Temple's inequality for a quadratic-plus-quartic potential in three dimensions

(a) A particle in three dimensions has H = −∇² + V with V = r⁴/20 + 2r² (ħ²/2m = 1). E₀ is its lowest energy with angular momentum ℓ = 1. Enclose E₀ from the mean and variance of H in simple states, with a proved bound on the next level.
(b) As in (a), with ℓ = 2.

Bounds are rounded outwards (lower ones down, upper ones up). Gaps and percentages come from the rounded numbers as printed.

(a) Writing ψ = rYf(r), with Y a spherical harmonic, makes f a radial function in 5 dimensions, with ∇²f = f″ + 4f′/r and weight r⁴.

Let E₁ be the next level in this sector. The harmonic potential V₀ = 9r²/4 has levels eₙ = (3/2)(4n + 5). Since
  V − V₀ + 1/3 = r⁴/20 − r²/4 + 1/3 = (1/20)(r² − 5/2)² + 1/48 ≥ 0
min–max gives E₁ ≥ 27/2 − 1/3 = 79/6.

If E₁ ≥ ρ, then (H − E₀)(H − ρ) ≥ 0, so a state of mean energy η < ρ and variance σ² gives Temple's bounds η − σ²/(ρ − η) ≤ E₀ ≤ η. Take ρ = 79/6.

For f = φ = e^(−3r²/4), (H − 15/2)f = (r⁴/20 − r²/4)φ. Averaging over the normalized φ², ⟨rⁿ⁺²⟩/⟨rⁿ⟩ = (n + 5)/3, so ⟨r²⟩ = 5/3, ⟨r⁴⟩ = 35/9, ⟨r⁶⟩ = 35/3 and ⟨r⁸⟩ = 385/9. Then
  (f, (H − 15/2)f) = ⟨r⁴/20 − r²/4⟩ = 7/36 − 5/12 = −2/9
  ‖(H − 15/2)f‖² = ⟨r⁸/400 − r⁶/40 + r⁴/16⟩ = 77/720 − 7/24 + 35/144 = 7/120
so η = 15/2 − 2/9 = 131/18 and σ² = 7/120 − (2/9)² = 29/3240. Thus E₀ ≥ 131/18 − (29/3240)/(79/6 − 131/18) = 46277/6360 > 7.27625.

So 7.27625 ≤ E₀ ≤ 7.27778, a gap of 0.021% of the height above the bottom of the well. Numerically (uncertified) E₀ ≈ 7.277028. On the same scale the lower bound misses it by 0.011%, and the upper by 0.010%. With the numerical E₁ ≈ 13.40 for ρ, this state would give about 7.276316 (uncertified).

(b) Writing ψ = r²Yf(r), with Y a spherical harmonic, makes f a radial function in 7 dimensions, with ∇²f = f″ + 6f′/r and weight r⁶.

The harmonic potential V₀ = 9r²/4 has levels eₙ = (3/2)(4n + 7). Since
  V − V₀ + 1/3 = r⁴/20 − r²/4 + 1/3 = (1/20)(r² − 5/2)² + 1/48 ≥ 0
min–max gives E₁ ≥ 33/2 − 1/3 = 97/6.

Take ρ = 97/6.

For f = φ = e^(−3r²/4), (H − 21/2)f = (r⁴/20 − r²/4)φ. Averaging over the normalized φ², ⟨rⁿ⁺²⟩/⟨rⁿ⟩ = (n + 7)/3, so ⟨r²⟩ = 7/3, ⟨r⁴⟩ = 7, ⟨r⁶⟩ = 77/3 and ⟨r⁸⟩ = 1001/9. Then
  (f, (H − 21/2)f) = ⟨r⁴/20 − r²/4⟩ = 7/20 − 7/12 = −7/30
  ‖(H − 21/2)f‖² = ⟨r⁸/400 − r⁶/40 + r⁴/16⟩ = 1001/3600 − 77/120 + 7/16 = 133/1800
so η = 21/2 − 7/30 = 154/15 and σ² = 133/1800 − (7/30)² = 7/360. Thus E₀ ≥ 154/15 − (7/360)/(97/6 − 154/15) > 10.2633.

So 10.2633 ≤ E₀ ≤ 10.2667, a gap of 0.033% of the height above the bottom of the well. Numerically (uncertified) E₀ ≈ 10.26489. On the same scale the lower bound misses it by 0.015%, and the upper by 0.018%. With the numerical E₁ ≈ 16.51 for ρ, this state would give about 10.26355 (uncertified).